Laser alignment of 3-cyanoaniline at 2 GW/cm²

Treat 3-cyanoaniline (SMILES N#Cc1cccc(N)c1) as a rigid rotor with polarizabilities 20.29, 15.41 and 8.04 Å³ along its principal axes of inertia a, b and c (B3LYP/def2-SVPD), in a linearly polarized, nonresonant laser. With no angular momentum about the polarization, a state is a function of the polarization's direction n = (x, y, z) in that frame. In GHz, with L = −i n×∇ on the unit sphere, rounded rotational constants, a coupling of 0.3163 per Å³·GW/cm² and an isotropic shift dropped,

H = 3.36 L_x² + 1.2 L_y² + 0.885 L_z² − 7.75x² − 4.66y².

Ignoring nuclear spin, bound the ground level E, the distance δ to the lowest level that is odd under n → −n, and the alignment ⟨x²⟩. All claims are about this model, not about experiment.

Bounds, including derived ones, are rounded outwards (lower ones down, upper ones up). Percentages come from the printed numbers.

Write X = x², Y = y² and Z = z², so that X + Y + Z = 1. Since ‖(iL_x − w·yz)ψ‖² ≥ 0, L_x² ≥ w(Z − Y) − w²YZ for any real w, and cyclically for the other axes. The choices w = (−0.39, 1.72, −1.34) give

3.36 L_x² ≥ −1.3104(Z − Y) − 0.511056YZ,
1.2 L_y² ≥ 2.064(X − Z) − 3.55008ZX,
0.885 L_z² ≥ −1.1859(Y − X) − 1.589106XY,

so H ≥ U ≈ −4.5001X − 4.5355Y − 3.3744Z − 0.5111YZ − 3.5501ZX − 1.5891XY. A quadratic on a triangle is lowest at a corner, or at a stationary point of an edge or of the inside. The corners give −4.5001, −4.5355 and −3.3744, and the stationary points −4.9140 at (0.659, 0, 0.341), −4.9153 at (0.489, 0.511, 0) and −4.9201 at (0.563, 0.274, 0.163). Hence E ≥ −4.921, where the potential alone gives −7.75.

The table shows what each square is worth, with the other w's optimized again. If the w's add to zero, U is the local energy of the exponential of a quadratic form, as in Barta's method. Slack is the distance to the best upper bound below, −4.642233406, relative to the zero-point energy 3.11.

choice | bound | slack
all three free | −4.921 | 9.0%
sum zero: (−0.39, 1.7, −1.31) | −4.923 | 9.0%
without 3.36 L_x² | −5.145 | 16%
without 1.2 L_y² | −5.69 | 34%
without 0.885 L_z² | −5.393 | 24%

Here the third free parameter gains almost nothing over Barta's form.

From above, a constant has energy −12.41/3, so E ≤ −4.136, too high by 16% of the zero-point energy. To converge, keep the spherical harmonics of one parity up to degree J (Ritz's upper bound), and among the rest replace the potential by −7.75. That lowers H and leaves only degree J + 2 coupled, while higher degrees lie above 0.885(J + 4)(J + 5) − 7.75.

J (even, odd) | E | odd level | δ | time
0, 1 | [−4.97, −4.13] | [−3.76, −3.49] | [0.3, 1.5] | 10 ms
2, 3 | [−4.6435, −4.6344] | [−3.6932, −3.6918] | [0.941, 0.952] | 10 ms
4, 5 | [−4.642235, −4.642214] | [−3.6929799, −3.6929782] | [0.949234, 0.949257] | 10 ms
6, 7 | [−4.642233421, −4.642233406] | [−3.6929797906, −3.6929797896] | [0.949253, 0.949254] | 20 ms

This passes the three squares at J = 2. Without the laser δ would be 2.085, so it is now 0.46 of that. E is concave in the coefficient 7.75 of −x², with slope −⟨x²⟩. It is at least −4.60224 at 7.67 and −4.68245 at 7.83, and at most −4.64223 midway. So (−4.60224 + 4.64223)/0.08 ≤ ⟨x²⟩ ≤ (−4.64223 + 4.68245)/0.08, and the a axis of 3-cyanoaniline has 0.4998 ≤ ⟨x²⟩ ≤ 0.5028. The last Ritz state has means (0.501, 0.269, 0.229) for (X, Y, Z), uncertified.

Gaps and ratios use the printed bounds unless stated. Intermediate decimals and uncertified values are each rounded from full precision.